Quantum Max Cut on a graph with 4 vertices and 5 edges, with weights

On 4 qubits, hᵢⱼ = (1 − SWAPᵢⱼ)/2 projects on a singlet. Bound the top eigenvalue λ of Σ w hᵢⱼ over the 5 edges:
w = 2 on 1–2, 1–4, 2–3, 3–4
w = 1 on 2–4

Bounds are rounded outwards (lower ones down, upper ones up). Percentages come from the printed bounds, and the share of λ that the matching achieves is rounded down.

Any state's score bounds λ from below. A maximum cut, {1,3} | {2,4}, misses 2–4, and scores 8/2 as a product state. Singlets on the matching 1–4, 2–3 leave 1/4 on the other edges, and score 4 + 5/4 = 5.25.

From above, a star of d edges has Σh ≤ (d+1)/2, so the positive parts of 2⟨h⟩ − 1 form a fractional matching. Its dual, yᵢ + yⱼ ≥ w with y = 3/2 on {1,3} and 1/2 on {2,4}, gives λ ≤ (9 + 4)/2 = 6.5.

Squares of Hermitian operators are nonnegative, and expand by h² = h and {hᵢⱼ, hᵢₖ} = (hᵢⱼ + hᵢₖ − hⱼₖ)/2. Images are under the 4 symmetries generated by (2 4) and (1 3).
  (3 − 2(h₁₂ + h₁₄))² = 9 − 6(h₁₂ + h₁₄) − 2h₂₄, weight 1, 2 images
The weighted sum is ≥ 0, with constant 2×9 = 18. Each coefficient of −h should reach 3w:
  1–2, 1–4, 2–3, 3–4: 6
  2–4: 2×2 = 4
So λ ≤ 18/3 = 6.

An eigenstate of total spin 0 attains this, so λ = 6 exactly, and the stars are 8.3% off. At level k of a hierarchy, a semidefinite program finds the best sum of squares of degree-k polynomials in Paulis or swaps:
  Pauli level 1 (3 moments): λ ≤ 7.5001, 25% off
  swap level 1 (5 moments): λ ≤ 6.00001, <0.001% off

Total spin 2 scores 0. For each lower total spin S, the top eigenvalue, and its bound from swap level 1 with ⟨hS²⟩ = S(S+1)⟨h⟩ imposed:
  S = 1, irrep [3,1], dimension 4 − 1 = 3: 4; bound 4.001
  S = 0, irrep [2,2], dimension 6 − 4 = 2: 6; bound 6.001
Only S = 0 has a bound reaching λ.

By the printed squares alone, the matching achieves 5.25/6 ≥ 87.5% of λ.